Consistent marginals for the spin-(1, ½, 1) Heisenberg branched chain with a field along z

Each cell n ∈ ℤ has spins aₙ, bₙ and cₙ of lengths 1, ½ and 1 (ħ = 1), and

H = Σₙ [aₙ·cₙ + cₙ·aₙ₊₁ + 0.5 aₙ·bₙ − 0.25 (aᶻₙ + bᶻₙ + cᶻₙ)].

Bound the ground-state energy per cell, e, by requiring a cluster's density matrix to look translation invariant.

Gaps and percentages come from the printed, rounded numbers, unless stated otherwise.

On the consecutive sites c₁, a₂, b₂, c₂, a₃ (written c₁…a₃), sharing each term equally among its copies gives

K = a₂·c₂ + (1/2) (c₁·a₂ + c₂·a₃ + a₂·b₂) − (1/8) (aᶻ₂ + aᶻ₃ + cᶻ₁ + cᶻ₂) − (1/4) bᶻ₂,

whose translates add up to H. The lowest sectors of K begin at −3.123 for total Sᶻ = −½ (35 states), −3.3138 for ½ (35) and −3.198 for 3/2 (26). So e ≥ −3.3138 (bounds are verified and rounded outwards). Averaged over translations, the true state has the same reduced density matrix (marginal) on c₁a₂ and c₂a₃, and minimizing ⟨K⟩ under that condition raises the bound to −3.2797. To see what matters, each row below requires one more operator to have the same mean on all its copies in the cluster. Each was picked for its gain and simplicity, from up to 13 tried at that step.

operator | copies' means in the previous optimal density matrix | e ≥ | part of the full gain so far | lost if only this row is dropped (from unrounded values)
cᶻₙ | 0.59, 0.36 | −3.2878 | 76% | 5%
cₙ·aₙ₊₁ | −1.420, −1.474 | −3.2824 | 92% | 0.7%
aᶻₙ | −0.347, −0.397 | −3.2816 | 94% | under 0.1%
(cᶻₙ)² | 0.659, 0.679 | −3.2810 | 96% | 0.3%
cᶻₙ(aᶻₙ₊₁)² | 0.335, 0.330 | −3.2808 | 97% | 0.2%
cᶻₙaᶻₙ₊₁ | −0.494, −0.499 | −3.2807 | 97% | 1%
(aᶻₙ)² | 0.674, 0.668 | −3.2804 | 98% | 0.9%

The multipliers of these conditions add terms that cancel between translates. Rounded, they give the certificate

K′ = a₂·c₂ + 0.6 c₁·a₂ + 0.4 c₂·a₃ + 0.5 a₂·b₂ − 0.1 aᶻ₂ − 0.15 aᶻ₃ − 0.25 bᶻ₂ − 0.25 cᶻ₂ + 0.05 (cᶻ₁)² − 0.05 (cᶻ₂)² + 0.05 cᶻ₁(aᶻ₂)² − 0.05 cᶻ₂(aᶻ₃)² + 0.25 cᶻ₁aᶻ₂ − 0.25 cᶻ₂aᶻ₃ + 0.1 (aᶻ₂)² − 0.1 (aᶻ₃)².

The lowest sectors of K′ begin at −3.141 for total Sᶻ = −½, −3.28072 for ½ and −3.239 for 3/2. So e ≥ −3.2808. The last row's −3.2804 uses the multipliers before rounding, and the full −3.2797 uses all the conditions, in separate certificates.

Matrix-product states of bond dimension χ give e ≤ −3.050 (χ = 2), −3.105 (χ = 4), −3.126 (χ = 8) and −3.127 (χ = 16 to 32). The best product state found has −2.375, so the correlation energy is about 0.752. The table's three lower bounds impose no condition, equal means for the terms of H, and equal marginals. The gap from the third to −3.127 is given relative to the correlation energy.

best cluster tried of each length | states | no condition | terms of H | marginals | gap | time
c₁…c₂ | 54 | −3.371 | −3.371 | −3.371 | 32% | 0.04 s
c₁…a₃ | 162 | −3.3138 | −3.2816 | −3.2797 | 20% | 0.1 s
a₁…c₂ | 324 | −3.341 | −3.272 | −3.259 | 18% | 0.3 s
c₁…c₃ | 972 | −3.270 | −3.179 | −3.170 | 5.7% | 2 s

Hence −3.170 ≤ e ≤ −3.127. The lower bound comes from the marginals on c₁…c₃, by a separate certificate that is not printed. On c₁…c₃, operators outside H close 17% of the gap left at −3.179.

uncertified mean (a selection) | optimum on 5 spins | on 7 | trial state
aₙ·cₙ | −1.450 | −1.381 | −1.352
cₙ·aₙ₊₁ | −1.449 | −1.381 | −1.352
aₙ·bₙ | −0.542 | −0.562 | −0.598
aᶻₙ | −0.339 | −0.478 | −0.589
bᶻₙ | 0.379 | 0.434 | 0.448
cᶻₙ | 0.399 | 0.551 | 0.641
(cᶻₙ)² | 0.675 | 0.715 | 0.755
cᶻₙ(aᶻₙ₊₁)² | 0.338 | 0.464 | 0.553

The optimum has entropy under 0.01 bits on c₁…a₃ but 1.74 on c₁a₂, a drop that no translation-invariant state can have. On c₁…c₃ the drop is 0.46 bits.

With coefficient g on O = aᶻₙ + bᶻₙ + cᶻₙ, equal marginals within c₁…c₃ and freshly optimized trial states with χ ≤ 16 give:

g | e ≥ | e ≤ | product state | gap | ⟨O⟩ at the optimum | in the trial state
−0.125 | −3.107 | −3.064 | −2.312 | 5.7% | 0.490 | 0.500
−0.25 | −3.170 | −3.127 | −2.375 | 5.7% | 0.507 | 0.500
−0.375 | −3.234 | −3.189 | −2.437 | 6.0% | 0.520 | 0.500
−0.5 | −3.300 | −3.252 | −2.500 | 6.4% | 0.533 | 0.500
−0.75 | −3.436 | −3.377 | −2.635 | 8.0% | 0.562 | 0.500